Casimir bounds for Mn₃Cr₂ as a four-armed star

Sites 1, 2 are Cr³⁺ (s = 3/2); sites 3, 4, 5 are Mn²⁺ (s = 5/2). H = Σ J Sᵢ·Sⱼ over 4 bonds (model values, cm⁻¹):
J = 16 on 1–2
J = 12 on 1–3, 1–4, 1–5
Bound E₀, the lowest of its 3456 energies, by splitting H into solvable pieces.

Bounds are rounded outwards (lower ones down, upper ones up). Gaps, the slack and its shares come from the printed numbers.

If H is a sum of pieces, E₀ is at least the sum of their lowest eigenvalues. S(A) sums the spins on the sites A, so S(A)² = Σ s(s+1) + 2Σ Sᵢ·Sⱼ. Two such spins of sizes a and b, coupled to c (written a ⊗ b → c), have S(A)·S(B) = [c(c+1) − a(a+1) − b(b+1)]/2. Images are under the 6 symmetries generated by (4 5) and (3 4).

Minimizing each bond, E₀ ≥ −16×(3/2)×(3/2 + 1) − 3×12×(3/2)×(5/2 + 1) = −249. That would need S₁·S(2,3,4,5) = −3.75 − 3×5.25 = −19.5, below its minimum −15.

A star is a site with some of its neighbours. A linear program shares the couplings among stars:
  10 S₁·S(2,3,4,5) ≥ −10×(3/2)×(9 + 1) = −150
  2 S₁·S(2,3) ≥ −2×(3/2)×(4 + 1) = −15; likewise S₁·S(2,4) and S₁·S(2,5)
Pairs in several pieces get their full J: 10 + 3×2 = 16 on 1–2; 10 + 2 = 12 on 1–3 (and pairs equivalent by symmetry). So E₀ ≥ −150 − 3×15 = −195.

Any state's mean energy bounds E₀ from above. A collinear state with 2, 3, 4, 5 down satisfies every bond and gives −3×45 − 36 = −171. In a coupled state Sᵢ acts as gᵢS(A) (projection theorem), with g = 1 at first. Joining A to B adds the energy K times the product S(A)·S(B), where K = Σ J gᵢgⱼ over the bonds between them:
  Align S(2,3,4,5) to 9: g = 1/6 for s = 3/2 and 5/18 for s = 5/2.
  S₁ with S(2,3,4,5), 3/2 ⊗ 9 → 15/2: product (63.75 − 3.75 − 90)/2 = −15, K = 16×(1/6) + 3×12×(5/18) = 38/3, energy −190.
So E₀ ≤ −190, with S = 15/2.

method | certified E₀ | relative gap to −190.2409
4 bonds | ≥ −249.00 | 31%
+ 11 stars | ≥ −195.00 | 2.5%
+ mixtures of S(A)², S(B)², S(A)·S(B) (<0.1 s) | ≥ −195.00 | 2.5%
SDP, ⟨O†O⟩ ≥ 0 for O linear in the spins (4 moments, <0.1 s) | ≥ −266.22 | 40%
SDP, O quadratic (20 moments, <0.1 s) | ≥ −190.2436 | 0.0014%
collinear | ≤ −171.00 | 10%
coupled | ≤ −190.00 | 0.13%
diagonalization (blocks ≤ 68, <0.1 s) | −190.2410 to −190.2409 | 0

Uncertified ⟨Sᵢ·Sⱼ⟩, averaged over images, in the ground state (coupled state in brackets): −2.62 (−2.50) on 1–2, −4.12 (−4.17) on 1–3. The last split's slack, −190.2409 + 195 = 4.7591, divides among its pieces by how far their means in that state (from unrounded correlations) exceed their minima:
piece | mean | minimum | share with images
2 S₁·S(2,3) | −13.476 | −15 | 96%
10 S₁·S(2,3,4,5) | −149.81 | −150 | 4%

Diagonalization finds S = 15/2 for the ground state. It puts other total spins, led by 13/2, above −172.39, so at least 17.8509 cm⁻¹ higher.